Certified correlations of the spin-(1, 2) Heisenberg comb

Each cell n ∈ ℤ has spins aₙ and bₙ of lengths 1 and 2 (ħ = 1), and

H = Σₙ [aₙ·aₙ₊₁ + 2 aₙ·bₙ].

Bound the mean of O = aₙ·bₙ, averaged over n, in every ground state, and then other correlations.

Bounds are rounded outwards (lower ones down, upper ones up). Widths come from the printed bounds.

The spectrum of O runs from −3 to 2. A matrix-product state of bond dimension χ = 48 has energy at most U = −6.5566 per cell. A ground state of H is a trial state for H + tΣₙO, so if that operator's energy is at least L(t), then t⟨O⟩ ≥ L(t) − U.

For t = −1, that operator is the sum of the translates of

K = a₁·a₂ + a₁·b₁.

For total spin 2, with a₁ + b₁ of length 1, 2 or 3, the matrix is [[−7/2, −3√15/10, 0], [−3√15/10, −7/6, −2√35/15], [0, −2√35/15, 2/3]]. The lowest sectors of K begin at −2 for total spin 0, −3 for 1 and −4 for 2. So ⟨O⟩ ≤ (−4 + 6.5566)/(−1) ≤ −2.556.

Averaged over translations, any state's density matrix on the consecutive sites a₁, b₁, a₂, b₂, a₃, b₃ (written a₁…b₃) has equal marginals on its first and last four spins. Minimizing the energy over all such matrices, at round values of t picked with hindsight from the optimization below, gives:

t | L(t) | ⟨O⟩
−2 | −1.501 | ≤ −2.527
−1 | −3.773 | ≤ −2.783
−0.5 | −5.165 | ≤ −2.783
1 | −9.529 | ≥ −2.973
2 | −12.492 | ≥ −2.968
5 | −21.442 | ≥ −2.978

With t optimized for each side, and shown rounded, the interval closes as follows. Each row rests on separate certificates, which are not printed. Widths are fractions of the operator's spectral range.

best cluster tried of each length, by L(0) | L(0) | best t (lower, upper) | ⟨O⟩ | width | time
a₁b₁a₂ | −6.796 | 29, −1.2097 | −2.999 to −2.567 (valid, but perhaps not optimal) | 8.6% | 0.7 s
a₁…b₂ | −6.796 | 21, −1.198 | −2.999 to −2.567 | 8.6% | 0.1 s
b₁…b₃ | −6.631 | 2.6, −0.759 | −2.977 to −2.721 | 5.1% | 0.5 s
a₁…b₃ | −6.601 | 1.7, −0.72 | −2.967 to −2.793 | 3.5% | 2 s

Without any U, a₁…b₃ allows −3 to 2; with U = −4.99999 (χ = 1), −3 to −1.791; with U = −6.217 (χ = 2), −3 to −2.498; with U = −6.534 (χ = 4), −2.978 to −2.764; with U = −6.5481 (χ = 8), −2.972 to −2.782.

The same method bounds other means. The last two columns, from the density matrix that gives L(0) and from the trial state, are uncertified.

operator | spectral range | proved on a₁…b₃ | width | at L(0) | trial state
aₙ·aₙ₊₁ | 3 | −0.970 to −0.622 | 12% | −0.805 | −0.741
aₙ·bₙ | 5 | −2.967 to −2.793 | 3.5% | −2.897 | −2.908
(aₙ·bₙ)² | 8 | 8.196 to 8.869 | 8.4% | 8.596 | 8.637
bₙ·aₙ₊₁ | 5 | 1.418 to 1.813 | 7.9% | 1.645 | 1.526
(bₙ·aₙ₊₁)² | 8 | 3.577 to 3.888 | 3.9% | 3.739 | 3.690
bₙ·bₙ₊₁ | 10 | −4.360 to −3.530 | 8.3% | −4.085 | −3.781
bₙ·aₙ₊₂ | 5 | −1.862 to −0.858 | 20% | −1.520 | −1.104
aₙ·aₙ₊₂ | 3 | 0.314 to 0.836 | 17% | 0.672 | 0.465
bₙ·bₙ₊₂ | 10 | 2.145 to 3.659 | 15% | 3.292 | 2.618

These averages over n have consequences. The spins aₙ and bₙ are entangled for at least some n, as −2.793 < −2, the limit for separable states.